An electron in a spherical shell with a metal core and a Robin wall: local-energy bounds

In effective atomic units, H = −½∇² − 0.25/(r² − 0.25) acts in the 3D continuum region 0.5 < r < 2, with ψ = 0 at r = 0.5 and ∂ψ/∂r = 0.25ψ at r = 2. The potential is the attraction to the electron's image in a grounded metal core. Bound E, the lowest level with ℓ = 1, from both sides. Levels are counted within that sector.

Bounds are rounded outwards (lower ones down, upper ones up). Gaps come from the printed numbers.

Put r = 0.5 + 1.5x and write the radial function as f(x)/r. On 0 < x < 1,
  Hf = [−(4x + 30x² + 72x³ + 54x⁴)f″ − (3 − 54x − 81x²)f]/(18x + 135x² + 324x³ + 243x⁴).
The boundary conditions are f(0) = 0 and f′(1) = (9/8)f(1). If f > 0 inside, E lies between the extremes of the local energy e = Hf/f (Barta). For e to stay finite, f needs f″(0) = −(3/4)f′(0).

For f = a₀ + a₁x + a₂x² + a₃x³ that means a₀ = 0, 3a₁ + 8a₂ = 0 and 9a₀ + a₁ − 7a₂ − 15a₃ = 0, so f = 120x − 45x² + 29x³ = x(120 − 45x + 29x²). Then e = (2873 + 2821x − 3249x² − 2349x³)/(720 + 5130x + 11109x² + 6165x³ − 513x⁴ + 2349x⁵), which is least at x = 1 and greatest at x = 0, so 1/260 ≤ E ≤ 2873/720.

Degree 5 allows:
  f = x(8 − 3x + 20x² − 32x³ + 15x⁴) = 8x − 3x² + 20x³ − 32x⁴ + 15x⁵,
  f′ = 8 − 6x + 60x² − 128x³ + 75x⁴,
  f″ = −6 + 120x − 384x² + 300x³,
  (18x + 135x² + 324x³ + 243x⁴)·Hf = 141x² − 1206x³ + 2937x⁴ + 12015x⁵ − 2646x⁶ − 14985x⁷,
  e = (47 − 402x + 979x² + 4005x³ − 882x⁴ − 4995x⁵)/(48 + 342x + 849x² + 1032x³ + 567x⁴ − 1161x⁵ − 972x⁶ + 1215x⁷).
Expand both polynomials in x^j(1 − x)^(7 − j):
j | numerator | denominator | ratio
0 | 47 | 48 | 0.98
1 | −73 | 678 | −0.11
2 | −446 | 3909 | −0.11
3 | 4515 | 12087 | 0.37
4 | 18533 | 21705 | 0.85
5 | 21136 | 21360 | 0.99
6 | 6196 | 9168 | 0.68
7 | −1248 | 1920 | −0.65
The denominators are positive, so f has no other zero and e is a weighted mean of the ratios. Rows 7 and 5 prove −0.65 ≤ E ≤ 0.99.

Degree 7 does better:
  f = x(32 − 12x + 94x² − 210x³ + 270x⁴ − 183x⁵ + 49x⁶) = 32x − 12x² + 94x³ − 210x⁴ + 270x⁵ − 183x⁶ + 49x⁷,
  f′ = 32 − 24x + 282x² − 840x³ + 1350x⁴ − 1098x⁵ + 343x⁶,
  f″ = −24 + 564x − 2520x² + 5400x³ − 5490x⁴ + 2058x⁵,
  (18x + 135x² + 324x³ + 243x⁴)·Hf = 228x² − 3450x³ + 19422x⁴ + 6408x⁵ − 98133x⁶ + 53781x⁷ + 136107x⁸ − 107163x⁹,
  e = (76 − 1150x + 6474x² + 2136x³ − 32711x⁴ + 17927x⁵ + 45369x⁶ − 35721x⁷)/(192 + 1368x + 3480x² + 4266x³ + 1350x⁴ − 4014x⁵ + 4209x⁶ + 4311x⁷ − 9531x⁸ + 3969x⁹).
Expand both polynomials in x^j(1 − x)^(9 − j):
j | numerator | denominator | ratio
0 | 76 | 192 | 0.396
1 | −466 | 3096 | −0.151
2 | 10 | 21336 | 5e-4
3 | 21638 | 83058 | 0.261
4 | 61235 | 200826 | 0.305
5 | 42078 | 308478 | 0.136
6 | 1261 | 301509 | 0.004
7 | 19368 | 188640 | 0.103
8 | 22436 | 65040 | 0.345
9 | 2400 | 9600 | 0.250
Rows 1 and 0 prove −0.151 ≤ E ≤ 0.396. Subdivision sharpens that to 0.067 ≤ E ≤ 0.396, with e least near x = 0.11.

The next level in the sector is Δ ≈ 4.76 higher. Polynomials fitted to flatten e about a numerical solution's energy, checked exactly, give:
degree | lower | upper | gap/Δ | seconds
5 | −0.3 | 0.8 | 0.23 | 0.008
7 | 0.12 | 0.31 | 0.040 | 0.01
9 | 0.196 | 0.228 | 0.0067 | 0.02
11 | 0.2089 | 0.2137 | 0.0010 | 0.02
14 | 0.21111 | 0.21138 | 5.7e-5 | 0.02
17 | 0.211234 | 0.211249 | 3.2e-6 | 0.03
21 | 0.21124102 | 0.21124128 | 5.5e-8 | 0.05

At E ≈ 0.2112 the eigenfunction's series begins x − 0.375x² + 3.08x³ − 9.90x⁴ + 29.6x⁵, and f/32 begins x − 0.375x² + 2.94x³ − 6.56x⁴ + 8.44x⁵. The printed f of degree 7 has ⟨r⟩ ≈ 1.655, against 1.650 for the eigenfunction (both uncertified). Its bounds are 0.069 Δ apart, while its mean energy is only 7.8e-5 Δ above E (from unrounded values).

The sector's lowest level of H + gr² is concave in g, with slope ⟨r²⟩. Local-energy bounds put it above 0.239221 at g = 0.01, above 0.183233 at g = −0.01 and below 0.211242 at g = 0. The two chords give 2.7979 ≤ ⟨r²⟩ ≤ 2.8009.